Using the spin of an open shell in a 2-RDM bound: 7 electrons in 6 orbitals of the aminomethyl radical with its C–N bond stretched to 1.90 Å

The aminomethyl radical (CH₄N, SMILES [CH2]N), with its C–N bond stretched from 1.39 to 1.90 Å. Bond lengths in Å: C–H3 1.07. We keep 7 electrons in 6 atom-centred combinations of ROHF/6-31G* orbitals of the doublet, and freeze the other 10. They are 1 = sp(C→H3), 2 = s(H3), 3 = sp(N), 4 = sp(C→N), 5 = sp(N→C), 6 = p(C).

H = Σ h_pq E_pq + ½ Σ (pq|rs)(E_pq E_rs − δ_qr E_ps), where E_pq = a_p†a_q + b_p†b_q, and a and b annihilate up and down electrons. Our bounds are for this finite model, defined by these rounded integrals, with h_pq = h_qp, (pq|rs) = (qp|rs) = (rs|pq) and all others zero. Repulsion integrals under 4 were replaced by their mean field. All energies are in millihartree.
h11 = −2892, h22 = −2195, h33 = −2766, h44 = −2876, h55 = −2941, h66 = −2589, h12 = −436, h13 = −6, h14 = −160, h15 = −9, h16 = −3, h24 = −26, h25 = −21, h34 = −27, h35 = −177, h36 = 37, h45 = −156, h46 = −3, h56 = 23
(11|11) = 821, (11|22) = 508, (11|33) = 247, (11|44) = 599, (11|55) = 295, (11|66) = 587, (22|22) = 820, (22|33) = 195, (22|44) = 360, (22|55) = 218, (22|66) = 369, (33|33) = 722, (33|44) = 309, (33|55) = 618, (33|66) = 244, (44|44) = 693, (44|55) = 393, (44|66) = 542, (55|55) = 788, (55|66) = 291, (66|66) = 590
(12|12) = 14, (14|14) = 59, (16|16) = 68, (24|24) = 8, (26|26) = 6, (35|35) = 55, (45|45) = 11, (46|46) = 45
(11|12) = 11, (11|13) = −4, (11|14) = 8, (11|15) = 5, (11|34) = −10, (11|35) = 19, (11|36) = 9, (11|45) = −18, (11|46) = −15, (22|12) = 21, (22|15) = 5, (22|23) = −4, (22|24) = −34, (22|25) = −5, (22|26) = −16, (22|34) = −4, (22|35) = 12, (22|36) = 4, (22|45) = −7, (22|46) = −11, (33|14) = 18, (33|15) = −8, (33|16) = −12, (33|24) = 10, (33|34) = 9, (33|35) = 25, (33|45) = −16, (33|46) = −7, (33|56) = −6, (44|12) = −14, (44|14) = 29, (44|16) = −10, (44|24) = 22, (44|26) = 7, (44|34) = −11, (44|35) = 26, (44|46) = 5, (55|12) = −4, (55|14) = 24, (55|15) = −10, (55|16) = −10, (55|24) = 15, (55|35) = 36, (55|36) = −5, (55|45) = −8, (55|56) = −5, (66|12) = −7, (66|15) = 4, (66|16) = 21, (66|24) = 11, (66|26) = 7, (66|34) = −10, (66|35) = 16, (66|36) = 7, (66|45) = −9, (66|46) = 11
(12|24) = −4, (14|15) = −6, (14|16) = −8, (14|45) = 4, (16|26) = 4, (16|35) = −4, (16|46) = 18, (26|46) = 4, (34|46) = −4, (35|46) = −7

How cheaply can we narrow the window on the energy E of the lowest doublet, and how much comes from its spin alone? The variational 2-RDM (two-electron reduced density matrix) lower bound, or bootstrap, is a semidefinite program. Its unknowns are the one- and two-body moments (expectation values), and it minimizes ⟨H⟩ under conditions that the true state meets. The moments that it finds, the minimizer, need not be those of any state. They can be taken real, and averaged over spin rotations. For an open shell, averaging over rotations makes the program smaller but the bound weaker. We start with the sum rules ⟨N⟩ = 7, ⟨E_pq N⟩ = 7⟨E_pq⟩ and ⟨S²⟩ = ¾, and with ⟨O†O⟩ ≥ 0 for every O that removes two electrons (the P condition), adds two (Q) or moves one (G). Our plan from the start is to take the state with Sz = S in place of the average over rotations. In the first step we compare that with some cheap conditions, and then we set a target for the gap. At each later step we try further conditions, going on to larger ones, up to a limit, if none gains much. We shortlist them by their results, and from that list keep the cheapest that meets the target, or else the cheapest that gains at least nine tenths as much as the best.

For orbital 1, say, α1 = a1†a1, β1 = b1†b1, α1′ = 1 − α1, n1 = E11, m1 = 2 − n1, q1 = n1 − 1, and S1 is its spin. A configuration lists the number of electrons in each orbital. The upper bound comes from a trial state, here the lowest doublet eigenvector, at −12136.429. Its main configurations, with their weights rounded down, are 112111 36.3%, 202111 16.6%, 112021 11.4%, 022111 9.7%, 202021 6.2%, 112201 6.1%. Numbers are computed in floating point unless they are called proved. Proved bounds are rounded outwards. Unproved energies and gains can be off by 1 in their last digit, as we round them so that they add up. Working uses the printed numbers, an expectation value given without working uses the unrounded moments, and a 0 may be a small number rounded.

Step 1. P, Q and G give −12143.627, which leaves a gap of 7.198. We show a few of the moments, rounded, in units of 10⁻⁴. We mostly pick ones that differ a lot from the trial state's, or that a test below depends on.
moment | meaning | trial state | minimizer
S1·S2 | spin correlation of sp(C→H3) and s(H3) | −4271 | −4351
S1·S6 | spin correlation of sp(C→H3) and p(C) | 272 | 468
S2·S6 | spin correlation of s(H3) and p(C) | −291 | −484
S4·S6 | spin correlation of sp(C→N) and p(C) | 404 | 659
S5·S6 | spin correlation of sp(N→C) and p(C) | −447 | −639
E41 | an electron from sp(C→H3) to sp(C→N) | 536 | 514
E41² | a pair from sp(C→H3) to sp(C→N) | −60 | −199
Against the trial state, the minimizer changes the terms of H that move no electrons by −9.85. Among the others, it saves most on moving a pair from sp(C→H3) to sp(C→N) (−0.82), then an electron from sp(C→H3) to sp(C→N) (−0.54), then an electron from sp(N) to p(C) (−0.37).

In this step we search separately for inequalities that involve the total spin, and reserve up to two numbered tests for them, even if other kinds of test promise more. To find the other numbered tests, we scan thousands of simple inequalities and equations at the minimizer, and pick a few that it breaks, favouring short ones with a large estimated gain. For contrast, we sometimes add one that it meets.

(1) Let T = S3 + S6, the spin of sp(N) and p(C), and R = S − T. They must couple to spin ½, so T·S = ½(S² + T² − R²) is 0 if T² = 0, and otherwise has these ranges: T² = ¾, −¼ to ¾; T² = 2, −½ to 1. So T² − T·S ≥ 0.
⟨T·R⟩ = ⟨S1·S3 + S2·S3 + S3·S4 + S3·S5 + S1·S6 + S2·S6 + S4·S6 + S5·S6⟩ = 5 + (−13) + (−18) + 13 + 468 + (−484) + 659 + (−639) = −9
With T·S = T² + T·R, ⟨T² − T·S⟩ = ⟨−T·R⟩ = 9, so it holds. The trial state gives 66.

Erdahl's T2 condition is ⟨O†O + OO†⟩ ≥ 0 for any sum O of products of a creator followed by two annihilators. The three-body terms cancel.
(2) This tests the spins and occupations of sp(C→H3), s(H3) and p(C) with the T2 operators u = b1†a1a2 and v = b6†a2a6, writing (u,v) for ⟨u†v + vu†⟩.
(u,u) = ⟨α1β1′α2 + α1′β1α2′⟩ = ⟨β1 − α1β1 + α1α2 − β1α2⟩ = 5599 − 2694 + 28 − 2929 = 4
(v,v) = ⟨α2α6β6′ + α2′α6′β6⟩ = ⟨β6 + α2α6 − α2β6 − α6β6⟩ = 5191 + 2135 − 2458 − 515 = 4353
(u,v) = ⟨a1†b6†b1a6⟩ = −312
For O = 16u + v, (O,O) = 256(4) + 4353 + 32(−312) = −4607, which is impossible. The trial state gives 5051. Mixing in 4607/9658 ≈ 48% of the trial state would repair it, so alone it can close at most that much of the gap.

T1 is like T2, but for products of three annihilators. Braces limit O to some orbitals. Three sets in braces give the orbitals for each of O's three factors. We can ask that a few orbitals have a positive reduced density matrix, with only the electron numbers and spins that the other orbitals can complete. Its higher moments are new unknowns, shared with any other condition on those orbitals.
A condition's cost is its number of Lagrange multipliers: one for an equation or inequality, and r(r + 1)/2 for each spin block with r rows, which makes 2034 for P, Q and G. Its least eigenvalue is that of its matrix at the current minimizer, in the moments' units, with a row for each distinct product of operators. Its gain is the rise in the bound when we add it and solve again. A density matrix has a row for each allowed state. Higher moments are chosen to make the least eigenvalue as large as possible, even where kept conditions share them.
Instead of averaging over rotations, we can take the member |ψ⟩ of the multiplet with Sz = S. Its up and down moments are then separate unknowns, the sum rules say that N↑ − 4, N↓ − 3 and S₊ = Σ a_p†b_p annihilate it, and each block has one change in Sz instead of one spin.
To search for good orbitals for a type of condition, we estimate the gains of many choices, solve with up to three of the most promising, and list the best. Other candidates may just take the orbitals of a numbered test. In all we solve with 12 conditions, and list 7.
condition | cost | least eigenvalue | gain
(2) alone | 1 | – | 0.390
(1) alone | 1 | – | 0.000
T2 on {1,6}†{2}{1,6} | 46 | −24 | 0.466
density matrix of {1,2,4,6} | 846 | −1.6 | 3.819
T1 on {1,2,4,5,6} | 875 | −117 | 4.136
T2 on {1,4,5,6}†{1,2}{1,2,4,6} | 1386 | −48 | 2.186
P, Q and G for Sz = S | 5772 | – | 4.483
Taking Sz = S gains most in this table, but we put a low cap on the others' cost. Adding all of T1 instead would gain 5.408 at a cost of 2695. As planned, we take Sz = S from now on, and the gap falls to 2.715. We set a target of 0.3.

Step 2. The unit is now 10⁻⁵.
moment | meaning | trial state | minimizer
m3q5 | holes in sp(N) times excess electrons in sp(N→C) | 2175 | 2594
α4 − β4 | spin density of sp(C→N) | 6356 | 7106
α6 − β6 | spin density of p(C) | 93139 | 92429
S2·S5 | spin correlation of s(H3) and sp(N→C) | 820 | 1538
E63 | an electron from sp(N) to p(C) | −19131 | −19783

The negative eigenvalues of the whole T1 matrix, over spin orbitals, add up to −6551 in those units, with most weight on products of the orbitals 126 (8%), 124 (7%), 125 (6%) and 456 (5%). Those of T2 add up to −33358, led by 5†12 (3%), 4†12 (3%), 1†12 (3%) and 2†12 (3%).

(3) X = β4 + β5 − β3′ takes integer values, so X(X − 1) ≥ 0.
⟨½X(X − 1)⟩ = ⟨β3′ − β3′β4 − β3′β5 + β4β5⟩ = 4859 − 1355 − 3628 + 67 = −57, which is impossible. The trial state gives 45.

(4) In a doublet, the spins of sp(C→H3) and s(H3) are correlated equally along every axis, since 3 S1z S2z − S1·S2 has spin 2, which can't couple ½ to ½.
⟨3 S1z S2z − S1·S2⟩ = ⟨½ α1α2 − ½ β1α2 − ½ α1β2 + a1†b2†b1a2 + ½ β1β2⟩ = ½(517) − ½(27048) − ½(31132) + 28710 + ½(141) = −51, which is impossible.

T2′ extends T2 by letting each of its two squares add its own single annihilators, on any of the same orbitals, to O. Spin-resolved P, Q and G count only the part of O|ψ⟩ whose spin equals its Sz = M ≥ 0. With O′ = [S₊, O] and O″ = [S₊, O′], its squared norm is ⟨O†O⟩ − ⟨O′†O′⟩/(2M + 2) + ⟨O″†O″⟩/(2(2M + 2)(2M + 3)). The quadrupole sum rules say that all two-body operators of spin 2 have zero expectation in a doublet.
We solve with 13 conditions, and list 9.
condition | cost | least eigenvalue | gain
T1 on {1,2,6} | 92 | −102 | 0.120
T2 on {1,2} | 116 | 36 | 0.000
quadrupole sum rules | 120 | – | 0.341
density matrix of {3,4,5} | 218 | – | 0.036
spin-resolved Q | 786 | −134 | 0.081
spin-resolved P | 786 | −127 | 0.037
T2 on {1,2}†{4,5}{1,2,4,5} | 1300 | −191 | 0.144
T2′ on {1,2,6}†{1}{2,4,6} | 1350 | −133 | 0.232
spin-resolved G | 3294 | −315 | 0.668
We keep spin-resolved G, and the gap falls to 2.047.

Step 3. The unit is now 10⁻⁴.
moment | meaning | trial state | minimizer
α3 − β3 | spin density of sp(N) | 423 | 461
α6 − β6 | spin density of p(C) | 9314 | 9255
S1·S4 | spin correlation of sp(C→H3) and sp(C→N) | 101 | 183
S2·S5 | spin correlation of s(H3) and sp(N→C) | 82 | 169
E63 | an electron from sp(N) to p(C) | −1913 | −1968

The negative eigenvalues of T1 add up to −413, led by 125 (8%), 124 (7%), 126 (7%) and 245 (6%). Those of T2 add up to −2034, led by 5†12 (3%), 4†12 (3%), 1†12 (3%) and 2†12 (3%).

(5) In a doublet, the spins of s(H3) and sp(N→C) are correlated equally along every axis, since 3 S2z S5z − S2·S5 has spin 2, which can't couple ½ to ½.
⟨3 S2z S5z − S2·S5⟩ = ⟨½ α2α5 − ½ β2α5 − ½ α2β5 + a2†b5†b2a5 + ½ β2β5⟩ = ½(2289) − ½(2372) − ½(2376) + (−116) + ½(2668) = −11.5, which is impossible.

We solve with 14 conditions, and list 9.
condition | cost | least eigenvalue | gain
T2 on {1,2} | 116 | 3.9 | 0.000
quadrupole sum rules | 120 | – | 0.156
T1 on {1,2,4,5} | 620 | −15 | 0.396
spin-resolved Q | 786 | −2.4 | 0.033
spin-resolved P | 786 | −2.8 | 0.025
T2 on {2,4,5}†{1,2}{1,2,4} | 1212 | −12 | 0.139
T2′ on {1,2,4,5,6}†{1,2}{1,2} | 1290 | −8.6 | 0.051
T1 on {1,2,4,5,6} | 2660 | −22 | 1.153
T2′ on {1,2,4,5}†{1,2,5}{1,2,5} | 3348 | −16 | 0.359
We keep T1 on {1,2,4,5,6}, and the gap falls to 0.894.

Step 4.
moment | meaning | trial state | minimizer
α3 − β3 | spin density of sp(N) | 423 | 446
α6 − β6 | spin density of p(C) | 9314 | 9284
S2·S4 | spin correlation of s(H3) and sp(C→N) | −113 | −143
S2·S5 | spin correlation of s(H3) and sp(N→C) | 82 | 112
E63 | an electron from sp(N) to p(C) | −1913 | −1951
Against the trial state, the minimizer changes the terms of H that move no electrons by −0.77. Among the others, it saves most on moving an electron from sp(N) to p(C) (−0.38), then a pair from sp(N) to sp(N→C) (−0.19), then an electron from sp(N) to sp(N→C) (−0.14).

The negative eigenvalues of T1 add up to −137, led by 126 (6%), 123 (5%), 445 (4%) and 456 (4%). Those of T2 add up to −846, led by 2†12 (3%), 5†45 (2%), 1†12 (2%) and 4†45 (2%).

(6) In a doublet, the spins of s(H3) and sp(C→N) are correlated equally along every axis, since S2·S4 − 3 S2z S4z has spin 2, which can't couple ½ to ½.
⟨S2·S4 − 3 S2z S4z⟩ = ⟨−½ α2α4 + ½ β2α4 + ½ α2β4 − a2†b4†b2a4 − ½ β2β4⟩ = −½(2025) + ½(2271) + ½(1825) − 101 − ½(1903) = −17, which is impossible.

We solve with 14 conditions, and list 10.
condition | cost | least eigenvalue | gain
quadrupole sum rules | 120 | – | 0.102
spin-resolved P | 786 | −1.4 | 0.011
spin-resolved Q | 786 | −2.5 | 0.020
T2 on {1,2,3} | 1422 | 2.4 | 0.000
T2′ on {1,2,3} | 1896 | 1.9 | 0.000
T1 on {1,3,4,5,6} | 2660 | −6.7 | 0.102
T2′ on {3,4,5,6}†{1,2}{1,2,5,6} | 6900 | −4.3 | 0.032
T2 on {1,2,4,5} | 8432 | −3.2 | 0.045
all of T1 | 8610 | −11 | 0.426
T2 on {1,2,3,4,5,6}†{3,4,5,6}{3,4,5,6} | 18888 | −6.9 | 0.080
We keep all of T1, and the gap falls to 0.468.

Step 5.
moment | meaning | trial state | minimizer
α3 − β3 | spin density of sp(N) | 423 | 438
α6 − β6 | spin density of p(C) | 9314 | 9295
S2·S4 | spin correlation of s(H3) and sp(C→N) | −113 | −130
S2·S5 | spin correlation of s(H3) and sp(N→C) | 82 | 98
E63 | an electron from sp(N) to p(C) | −1913 | −1936

The negative eigenvalues of T2 add up to −170, led by 5†45 (5%), 4†45 (4%), 2†12 (3%) and 1†12 (3%).

condition | cost | least eigenvalue | gain
quadrupole sum rules | 120 | – | 0.054
spin-resolved Q | 786 | −1.0 | 0.010
spin-resolved P | 786 | −0.03 | 0.001
density matrices of {1,2,3}, {1,2,4}, {1,2,5} and {1,2,6} | 872 | – | 0.001
T2 on {1,2,3,4} | 8432 | 1.6 | 0.000
T2′ on {1,2,3,4,5,6}†{1,2,4}{1,4,6} | 18888 | −3.5 | 0.055
T2 on {1,2,4,5}†{1,2,4,5}{1,2,4,5,6} | 20272 | −1.4 | 0.015
T2 on {1,2,3,4,5,6}†{1,4,5,6}{1,2,4,5,6} | 45480 | −4.6 | 0.221
T2′ on {1,2,3,4,5,6}†{1,2,4,5,6}{1,2,4,5,6} | 53166 | −9.0 | 0.397
We keep T2 on {1,2,3,4,5,6}†{1,4,5,6}{1,2,4,5,6}, and the gap falls to 0.247.

That meets the target. All three spin-resolved conditions and the quadrupole sum rules, in place of our additions, would leave 1.845. Leaving out each addition in turn would lose 0.009, 0.000, 0.101 and 0.221. So spin-resolved G, the costliest that the target can spare, could now be dropped, which would save 3294 and leave a gap of 0.256. For comparison, P, Q and G for Sz = S would leave 0.502 with all of T1 at a cost of 8610, or 0.024 with all of T2′ at a cost of 109632.

For the conditions that we kept, the Lagrange multipliers write H as a constant plus terms with nonnegative expectation values (a sum-of-squares certificate, too long to print). Rounding them and the trial state, checking in exact arithmetic and rounding the result outwards proves −12136.676 ≤ E ≤ −12136.429.
Evaluating the certificate in the trial state shows where the remaining gap is, rounded so as to add up: 0.003 in P, 0.019 in Q, 0.008 in G, 0.079 in spin-resolved G, 0.048 in all of T1 and 0.090 in T2 on {1,2,3,4,5,6}†{1,4,5,6}{1,2,4,5,6}. The other condition has under 0.001.